A strict-correlation bound on the ground state of three electrons hopping on 7 sites of a simple cubic lattice

A finite lattice model has three spin-polarized electrons, at most one per site. The sites are A (1,0,0), B (2,0,0), C (0,1,0), D (1,1,0), E (1,0,1), F (1,1,1), G (2,1,1). The Coulomb pair energy 36/r is rounded to w = 36, 25, 21, 16 at squared distances r² = 1, 2, 3, 5. A uniform field, adding 2 per unit of the first coordinate, gives the rounded site energies v = A 2, B 4, C 0, D 2, E 2, F 2, G 4. With n_i counting the particles on site i, the Hamiltonian is Ĥ = T + Σ v_i n_i + W, where W is the total repulsion and T hops with amplitude −t = −15 along the bonds AB, AD, AE, CD, DF, EF, FG. E₀ is its lowest eigenvalue.

Bounds are rounded outwards (lower ones down, upper ones up). Gaps come from the printed numbers.

The pair energies are
   B  C  D  E  F  G
A 36 25 36 36 25 21
B    16 25 25 21 25
C       36 21 25 16
D          25 36 25
E             36 25
F                36

Upper bounds. Without hopping, the best configuration (list of occupied sites) is BCG, with repulsion 16 + 25 + 16 = 57 and site energy 8, so E₀ ≤ 65. A trial vector from diagonalizing 35 states gives E₀ ≤ 19.316, with ⟨n⟩ = A 0.42, B 0.45, C 0.78, D 0.26, E 0.24, F 0.42, G 0.45 (rounding makes them total 3.02). Gaps are relative to the 45.684 that hopping gains.

Lower bounds. For any potential u, Ĥ = (T + Σ (v_i + u_i) n_i) + (W − Σ u_i n_i). The first part describes free fermions, and is at least the sum of its lowest filled levels, which are rounded down here. The second is classical, and is at least its minimum over the 35 configurations.
1. Take u = 0. The filled levels sum to −32.958 − 12.034 − 9.930 = −54.922. The classical minimum is 57, at BCG. So E₀ ≥ 2.078 (gap 38%).
2. Take u = −v, which leaves bare hopping. The filled levels sum to −35.017 − 15.000 − 11.130 = −61.147. The classical minimum is 57 + 8 = 65, at BCG. So E₀ ≥ 3.853 (gap 34%).
3. Take the mean field of the trial occupations, Σ_{j≠i} w_ij ⟨n_j⟩, rounded and shifted: u = (24, 10, 0, 37, 26, 24, 10). The filled levels sum to −10.620 − 1.193 + 3.844 = −7.969. The classical minimum is 75 − 73 = 2, at BDE (tied with DEG). So E₀ ≥ −5.969 (gap 55%).
4. Maximize over u, which is Kohn–Sham theory with the strictly correlated functional, and round: u = (13, 0, 7, 26, 7, 13, 0). The filled levels sum to −20.545 − 6.477 + 0.116 = −26.906. The classical minimum is 75 − 33 = 42, at ACF (tied with ACG, BCF, BDE, CDE and DEG). So E₀ ≥ 15.094 (gap 9.2%).

Before u is rounded, mixtures of the free ground states and of the classical minima share one density, A 0.39, B 0.47, C 0.73, D 0.27, E 0.27, F 0.39, G 0.47 (uncertified; rounding makes them total 2.99). The determinant of the filled levels is itself a trial state, with energy at most 20.2. The gap of 4.222 has two sources: the trial vector lies 0.578 above step 4's sum of levels and 3.644 above its classical minimum. Eight of the vector's likeliest configurations are
configuration | repulsion W | Σu | W − Σu above its minimum | probability
ACG | 25 + 21 + 16 = 62 | 20 | 0 | 0.151
BCF | 16 + 21 + 25 = 62 | 20 | 0 | 0.151
ACF | 25 + 25 + 25 = 75 | 33 | 0 | 0.132
BCG | 16 + 25 + 16 = 57 | 7 | 8 | 0.100
BCE | 16 + 25 + 21 = 62 | 14 | 6 | 0.060
CEG | 21 + 16 + 25 = 62 | 14 | 6 | 0.060
ADG | 36 + 21 + 25 = 82 | 39 | 1 | 0.040
BDF | 25 + 21 + 36 = 82 | 39 | 1 | 0.040

Changing the hopping, with u optimized anew and each gap relative to that hopping's gain:
t | E₀ ≥, with u = 0 | E₀ ≥, best u | E₀ ≤ | gap
1 | 58.1 | 64.251 | 64.317 | 9.7%
2 | 54.5 | 62.07 | 62.60 | 22%
8 | 30.5 | 41.45 | 45.00 | 18%
15 | 2.0 | 15.094 | 19.316 | 9.2%
20 | −18.3 | −4.33 | −0.05 | 6.6%
80 | −262.8 | −246.58 | −242.05 | 1.5%